Quantum Max Cut on a Möbius ladder with 5 rungs

On 10 qubits, hᵢⱼ = (1 − SWAPᵢⱼ)/2 projects on a singlet. Bound the top eigenvalue λ of Σ hᵢⱼ over the 15 edges 1–2, 1–6, 1–10, 2–3, 2–7, 3–4, 3–8, 4–5, 4–9, 5–6, 5–10, 6–7, 7–8, 8–9, 9–10.

Bounds are rounded outwards (lower ones down, upper ones up). Percentages come from the printed bounds, and the share of λ that the matching achieves is rounded down.

Any state's score bounds λ from below. A maximum cut, {1,3,5,7,9} | {2,4,6,8,10}, takes every edge, and scores 15/2 as a product state. Singlets on the matching 1–10, 2–7, 3–8, 4–9, 5–6 leave 1/4 on the other edges, and score 5 + 10/4 = 7.5.

From above, a star of d edges has Σh ≤ (d+1)/2, so the positive parts of 2⟨h⟩ − 1 form a fractional matching. Its dual, yᵢ + yⱼ ≥ 1 with y = 1 on {2,4,6,8,10} (0 elsewhere), gives λ ≤ (15 + 5)/2 = 10.

Squares of Hermitian operators are nonnegative, and expand by h² = h and {hᵢⱼ, hᵢₖ} = (hᵢⱼ + hᵢₖ − hⱼₖ)/2. Images are under the 20 symmetries generated by (1 2)(3 10)(4 9)(5 8)(6 7) and (1 10 9 8 7 6 5 4 3 2).
  (2 − (h₁,₂ + h₁,₆ + h₁,₁₀))² = 4 − 2(h₁,₂ + h₁,₆ + h₁,₁₀) − 0.5(h₂,₆ + h₂,₁₀ + h₆,₁₀), weight 1, 10 images
The weighted sum is ≥ 0, with constant 10×4 = 40. Dropping non-edges, each coefficient of −h should reach 4:
  10 edges like 1–2: 2×2 = 4
  1–6, 2–7, 3–8, 4–9, 5–10: 2×2 = 4
So λ ≤ 40/4 = 10.

Diagonalization certifies 9.64453 ≤ λ ≤ 9.64454. Measured from the lower end, the stars are 3.7% off and these squares 3.7%. At level k of a hierarchy, a semidefinite program finds the best sum of squares of degree-k polynomials in Paulis or swaps:
  Pauli level 1 (5 moments): λ ≤ 15.0001, 56% off
  swap level 1 (51 moments): λ ≤ 9.7532, 1.1% off
  Pauli level 2 (51 moments): λ ≤ 9.6758, 0.32% off
  swap level 1 plus products of two edges (180 moments, 0.2 s): λ ≤ 9.64454, <0.001% off

Uncertified ⟨h⟩ at swap level 1 (in brackets, the top eigenstate), for one edge of each symmetry class: 0.64 (0.63) on 1–2, 0.66 (0.68) on 1–6.

Total spin 5 scores 0. For each lower total spin S, the top eigenvalue, and its bound from swap level 1 with ⟨hS²⟩ = S(S+1)⟨h⟩ imposed:
  S = 4, irrep [9,1], dimension 10 − 1 = 9: 3; bound 3.008
  S = 3, irrep [8,2], dimension 45 − 10 = 35: x/2 ≈ 5.603, where x⁴ − 26x³ + 232x² − 832x + 1008 = 0; bound 5.778
  S = 2, irrep [7,3], dimension 120 − 45 = 75: 7.619; bound 7.803
  S = 1, irrep [6,4], dimension 210 − 120 = 90: 8.954; bound 9.103
  S = 0, irrep [5,5], dimension 252 − 210 = 42: 9.645; bound 9.754
Only S = 0 has a bound reaching λ.

By the printed squares alone, the matching achieves 7.5/10 ≥ 75.0% of λ.